The Neumann gap of a polyomino of 24 squares

· · · · A · · ·
· · · · B · · ·
· C D E F G · ·
· · H I J K · ·
· · L M N O · ·
P Q R S T U V W
· · · X · · · ·

With ∂ψ/∂n = 0 on the boundary of these 24 unit squares, the continuum −∇² has λ₁ = 0. Bound λ₂. Where is its eigenfunction steepest?

Bounds are rounded outwards (lower ones down, upper ones up). Widths come from the printed bounds.

Let m be the mean of ψ on a square. Over adjacent pairs, Σ(m − m′)² ≤ ∫|∇ψ|², and the variance within the squares is at most ∫|∇ψ|²/π². Adding the variances between and within them gives 1/λ₂ ≤ 1/a + 1/π², where a is the gap of the squares' graph Laplacian.

Dropping DH, FJ, GK, LM, MN, NO, RS, ST and TU leaves a tree. Join every pair of squares by its path. By Cauchy–Schwarz, 24/a is at most the largest total length of the paths through one link.

link | smaller side | sizes | each side's summed distances to it | total length
IJ | JKNOTUVW | 8, 16 | 18, 39 | 8×16 + 16×18 + 8×39 = 728
EI | ABCDEFG | 7, 17 | 11, 47 | 7×17 + 17×11 + 7×47 = 635
JK | KOUVW | 5, 19 | 10, 58 | 5×19 + 19×10 + 5×58 = 575
HI | HLPQR | 5, 19 | 10, 50 | 5×19 + 19×10 + 5×50 = 535
KO | OUVW | 4, 20 | 6, 77 | 4×20 + 20×6 + 4×77 = 508
HL | LPQR | 4, 20 | 6, 69 | 4×20 + 20×6 + 4×69 = 476
EF | ABFG | 4, 20 | 4, 67 | 4×20 + 20×4 + 4×67 = 428
OU | UVW | 3, 21 | 3, 97 | 3×21 + 21×3 + 3×97 = 417
LR | PQR | 3, 21 | 3, 89 | 3×21 + 21×3 + 3×89 = 393
IM | MSX | 3, 21 | 3, 59 | 3×21 + 21×3 + 3×59 = 303
UV | VW | 2, 22 | 1, 118 | 2×22 + 22×1 + 2×118 = 302
QR | PQ | 2, 22 | 1, 110 | 2×22 + 22×1 + 2×110 = 286
BF | AB | 2, 22 | 1, 88 | 2×22 + 22×1 + 2×88 = 242
MS | SX | 2, 22 | 1, 80 | 2×22 + 22×1 + 2×80 = 226
DE | CD | 2, 22 | 1, 72 | 2×22 + 22×1 + 2×72 = 210
JN | NT | 2, 22 | 1, 70 | 2×22 + 22×1 + 2×70 = 206
VW | W | 1, 23 | 0, 140 | 23 + 140 = 163
PQ | P | 1, 23 | 0, 132 | 23 + 132 = 155
AB | A | 1, 23 | 0, 110 | 23 + 110 = 133
SX | X | 1, 23 | 0, 102 | 23 + 102 = 125
CD | C | 1, 23 | 0, 94 | 23 + 94 = 117
NT | T | 1, 23 | 0, 92 | 23 + 92 = 115
FG | G | 1, 23 | 0, 90 | 23 + 90 = 113

So a ≥ 3/91 and λ₂ ≥ 0.0328. The full Laplacian has the diagonal (1, 2, 1, 3, 3, 4, 2, 3, 4, 4, 3, 3, 4, 4, 3, 1, 2, 3, 4, 3, 3, 2, 1, 1). With 0.203 taken off it, the pivots are 0.797, 0.542, 0.797, 1.54, 2.15, 1.49, 1.12, 1.86, 1.96, 1.10, −1.86, 3.11, 4.37, 4.34, 2.72, 0.797, 0.542, 0.554, 1.54, 2.11, 1.96, 1.29, 0.020, 0.011. Only K's is negative, so a > 0.203 and λ₂ ≥ 0.198. From above, try a bilinear ψ with these corner values:

  ·   ·   ·   ·  −9  −9   ·   ·   ·
  ·   ·   ·   ·  −8  −8   ·   ·   ·
  ·   2   1   0  −4  −6  −5   ·   ·
  ·   2   2   1  −2  −4  −5   ·   ·
  ·   ·   5   3   0  −4  −5   ·   ·
 24  21  12   6   1  −4  −8 −14 −16
 24  21  15   7   3  −4 −10 −14 −16
  ·   ·   ·   5   6   ·   ·   ·   ·

Summed from A to X, ∫|∇ψ|² = (6 + 64 + 4 + 12 + 88 + 48 + 10 + 52 + 78 + 64 + 6 + 262 + 124 + 124 + 60 + 54 + 360 + 322 + 136 + 226 + 160 + 160 + 24 + 40)/6 = 414, ∫ψ² = (2604 + 1552 + 112 + 42 + 100 + 600 + 904 + 298 + 48 + 256 + 732 + 1648 + 286 + 172 + 1020 + 18252 + 10890 + 3760 + 718 + 148 + 1600 + 4840 + 8112 + 1006)/36 = 4975/3 and ∫ψ = 1. Without its mean, ψ gives λ₂ ≤ 0.250. On triangles of diameter h, Crouzeix–Raviart elements with Liu's correction, and conforming linear ones, give these lower and upper bounds:

h | edges | lower | upper | width/upper | time
1 | 160 | 0.214 | 0.250 | 14% | 10 ms
1/2 | 608 | 0.224 | 0.238 | 5.9% | 20 ms
1/4 | 2368 | 0.2281 | 0.2335 | 2.3% | 50 ms
1/8 | 9344 | 0.2297 | 0.2318 | 0.91% | 0.4 s (also bounding λ₃ to λ₆)

As the last mesh also gives λ₃ ≥ 0.237, the level is simple. An accurate trial state spends these percentages of its kinetic energy in each square, uncertified:

 ·  ·  ·  ·  1  ·  ·  ·
 ·  ·  ·  ·  4  ·  ·  ·
 · <1  1  3  3 <1  ·  ·
 ·  ·  3  4  2  1  ·  ·
 ·  · 10  6  4  1  ·  ·
 3 16 15  7  7  4  3  1
 ·  ·  ·  1  ·  ·  ·  ·

L, Q and R take 41% of it, on 13% of the area.